The equation of state of the Hubbard model on a chain with four-rings and five sites per cell

Spin-½ electrons move on an infinite one-dimensional lattice with sites A, B, C, D and E in each cell. Each cell's bonds, with the far end's cell offset in brackets, are of three types:
  α: A–C, A–D, B–C, B–D
  β: C–E, D–E
  γ: E–E(1)
Coordination numbers are 2 for A and B, 3 for C and D, and 4 for E.

  H = −Σ_bonds t T_ij + Σ_sites U d_i,

with T_ij = Σ_σ (c†_iσ c_jσ + h.c.), n_i = n_i↑ + n_i↓ and d_i = n_i↑ n_i↓. Here t = 1 and U = 3. Let e(n) be the ground-state energy per site at n electrons per site. What do bounds on it prove about the chemical potential, the charge gap at n = 1 and phase separation?

Bounds are rounded outwards (lower ones down, upper ones up), and the lines' intercepts down. Percentages come from the printed numbers.

Lower bounds come from Anderson's argument. In a symmetry-averaged state equivalent terms have equal means, so one cell of H − μ Σ n_i has the same mean as any cluster operator h with the same total coefficient for each type of term. That mean is at least the lowest level of h over all particle numbers. The equivalent sites are A ~ B and C ~ D. The coefficients are optimized on the sites A0 C0 E0 E1, and then on C0 E0 A1 B1 C1 D1 E1 E2, there with T_ij and S_i·S_j allowed on further pairs (S_i the spin at i), in 8 s a point. Sites are named by position, so B1 is site B of cell 1. Upper bounds are from matrix-product states of bond dimension up to 56. The gap between the two is given relative to the energy that the upper bound gains over uncorrelated sites, filled at random so as to minimize just the on-site terms.

At n = 1, with sites numbered from 1 as listed, the coefficients on four sites, at μ = 1.5, round to
  h = −4 T_12 − 2 T_23 − T_34 + 6 d_1 + 6 d_2 + 3.85 d_3 − 0.85 d_4 − 3 n_1 − 3 n_2 − 1.92 n_3 + 0.42 n_4.
With 0, 1, 2, … electrons the lowest levels are about 0.00, −7.39, −12.76, −14.52, −15.100, −14.53, −12.76, −7.39, 0.00. The proved minimum gives e ≥ [−15.1005 + 1.5 × 5]/5 ≥ −1.521.

The table's other lower bounds, including all those on 8 sites, come from separate certificates that are not shown. Unless stated otherwise, what follows uses the better lower bound in each row. Each certificate holds at every density, as a line of slope μ below e(n).
n | lower bound, 4 sites | lower bound, 8 sites | upper bound | uncorrelated sites | gap | the better bound's line
1/5 | −0.604 | −0.586 | −0.539 | 0 | 8.7% | −0.085 − 2.507n
2/5 | −1.107 | −0.953 | −0.937 | 0 | 1.7% | −0.463 − 1.226n
3/5 | −1.410 | −1.019 | −0.961 | 0 | 6.0% | −1.325 + 0.51n
4/5 | −1.542 | −0.912 | −0.849 | 0 | 7.4% | −1.356 + 0.554n
1 | −1.521 | −0.772 | −0.719 | 0 | 7.4% | −2.272 + 1.5n
6/5 | −0.942 | −0.312 | −0.249 | 0.600 | 7.4% | −3.248 + 2.446n
Exactly, e(0) = 0 and e(2) = 3.

Since e is convex, its slopes on either side of n lie between those of any chords to a lower and a higher density. The best chords give:
  n = 1/5: μ ≥ (−0.586 − 0)/0.2 ≥ −2.93 and μ ≤ (−0.937 + 0.586)/0.2 ≤ −1.75
  n = 2/5: μ ≥ (−0.953 + 0.539)/0.2 ≥ −2.07 and μ ≤ (−0.961 + 0.953)/0.2 ≤ −0.04
  n = 3/5: μ ≥ (−1.019 + 0.937)/0.2 ≥ −0.41 and μ ≤ (−0.719 + 1.019)/0.4 ≤ 0.75
  n = 4/5: μ ≥ (−0.912 + 0.961)/0.2 ≥ 0.24 and μ ≤ (−0.719 + 0.912)/0.2 ≤ 0.97
  n = 1: μ ≥ (−0.772 + 0.961)/0.4 ≥ 0.47 and μ ≤ (−0.249 + 0.772)/0.2 ≤ 2.62
  n = 6/5: μ ≥ (−0.312 + 0.719)/0.2 ≥ 2.03 and μ ≤ (3 + 0.312)/0.8 ≤ 4.14
The charge gap at n = 1, the jump of the slope, is at most 2.62 − 0.47 = 2.15. Chords cannot show that it is positive.

If two densities coexist, e is linear between them. That rules out these pairs, and any that enclose them:
  0 and 2/5: mixed with weights 1/2 and 1/2, they have energy at least −0.477, but e(1/5) ≤ −0.539;
  1/5 and 3/5: mixed with weights 1/2 and 1/2, they have energy at least −0.803, but e(2/5) ≤ −0.937;
  2/5 and 4/5: mixed with weights 1/2 and 1/2, they have energy at least −0.933, but e(3/5) ≤ −0.961;
  4/5 and 6/5: mixed with weights 1/2 and 1/2, they have energy at least −0.612, but e(1) ≤ −0.719;
  1 and 2: mixed with weights 4/5 and 1/5, they have energy at least −0.018, but e(6/5) ≤ −0.249.

At a given μ the density minimizes e − μn. A line a + sn and a trial value Φ of e − μn then require a + (s − μ)n ≤ Φ.
  At μ = −1.5 the state with n = 2/5 reaches −0.337, so n ≥ (−0.337 + 0.085)/(−2.507 + 1.5) ≥ 0.25 and n ≤ (−0.337 + 0.463)/(−1.226 + 1.5) ≤ 0.46.
  At μ = −0.5 the state with n = 2/5 reaches −0.737, so n ≥ (−0.737 + 0.463)/(−1.226 + 0.5) ≥ 0.37 and n ≤ (−0.737 + 1.325)/(0.51 + 0.5) ≤ 0.59.
  At μ = 0.5 the state with n = 3/5 reaches −1.261, so n ≥ (−1.261 + 0.463)/(−1.226 − 0.5) ≥ 0.46 and n ≤ (−1.261 + 2.272)/(1.5 − 0.5) ≤ 1.02.
  At μ = 1.5 the state with n = 1 reaches −2.219, so n ≥ (−2.219 + 1.356)/(0.554 − 1.5) ≥ 0.91 and n ≤ (−2.219 + 3.248)/(2.446 − 1.5) ≤ 1.09.